Stark shift of pyridazine at 8 kV/cm

Treat pyridazine (SMILES c1ccnnc1) as a rigid rotor with principal axes a, b and c, ignoring nuclear spin. Its calculated dipole (B3LYP/def2-SVPD) is 4.24 D along the a axis. With no angular momentum about the field, a state is a function of the field's direction n = (x, y, z) in the frame (a, b, c). In GHz, with its rounded rotational constants, a coupling of 0.5034 per D·kV/cm and L = −i n×∇ on the unit sphere,

H = 6.235 L_x² + 5.973 L_y² + 3.051 L_z² − 17.1x.

Bound its lowest eigenvalue E, and how well 8 kV/cm orients the dipole. All claims are about this model, not about experiment.

Bounds, including derived ones and any figure marked "at least", are rounded outwards (lower ones down, upper ones up). Gaps and percentages come from the printed bounds.

The field term alone gives E ≥ −17.1. To use the kinetic energy, take Barta's bound E ≥ min Hψ/ψ with ψ = exp(k·n). The linear part of this local energy is (9.024k_x − 17.1)x, when k_y = k_z = 0, and the rest is −6.235(n×k)_x² − 5.973(n×k)_y² − 3.051(n×k)_z². Cancelling the linear part, with k ≈ (1.89, 0, 0), proves E ≥ −21.5, worse than before. The better choice k = (1, 0, 0) has

Hψ/ψ ≈ −8.076x − 3.051y² − 5.973z².

Add 5.98(x² + y² + z² − 1), which is zero, and complete the squares:

5.98(x − 0.6753)² + 2.929y² + 0.007z² − 8.707.

Done in exact fractions, this gives E ≥ −8.71.

From above, k = (1.3, 0, 0) has |⟨n⟩| = coth 2|k| − 1/(2|k|) = 0.626479, with |k| = 1.30000, and energy (0.626479/1.30000)(4.512·1.3² − 17.1·1.3). Hence E ≤ −7.038.

For a convergent ladder, keep the spherical harmonics up to J, and within the rest replace the field term by its minimum, −17.1. That lowers H and leaves only shell J + 1 coupled; higher shells lie above 3.051(J + 2)(J + 3) − 17.1. At J = 0 the coupled levels solve E = −17.1²/[3(−8.08 − E)], the rest of shell 1 lies at −7.81 and −4.89, and the bound is the least of all these.

J | lower | Ritz (upper) | gap/|E| | time
0 | −15 | 0 | 211% | 4 ms
1 | −8.0 | −6.3 | 24% | 4 ms
2 | −7.123 | −7.076 | 0.66% | 4 ms
3 | −7.10840 | −7.10776 | 0.0090% | 6 ms
4 | −7.1082706 | −7.1082663 | 6.0×10⁻⁵% | 6 ms
5 | −7.1082700 | −7.1082699 | 1.4×10⁻⁶% | 7 ms

So the exponentials miss E by 23% from below and 0.99% from above, and the ladder passes them at J = 1 and J = 2. Second-order perturbation theory, −(17.1²/9.024)/3 = −10.80, is too low by at least 3.6. Harmonic libration about the field, with quanta 10.21 and 14.29, gives half their sum less 17.1, or −4.85, too high by at least 2.2.

E is concave in the field, and its slope against the relative field is −17.1⟨cos⟩, for the angle between dipole and field. At 7.92 and 8.08 kV/cm it is at least −7.00048 and −7.21641, against at most −7.10826 midway. So (−7.00048 + 7.10826)/0.01 ≤ 17.1⟨cos⟩ ≤ (−7.10826 + 7.21641)/0.01, and for pyridazine ⟨cos⟩ lies in [0.6302, 0.6325]. The next eigenvalue of this H, 9.024 above E without a field, lies in [5.826413, 5.826415] by the last row's matrices, which is 12.9346 to 12.9347 above it.

Gaps and ratios use the printed bounds unless stated. Intermediate decimals and uncertified values are each rounded from full precision. The comparisons with E use the table's best bounds, which are tighter than the worked exponentials'.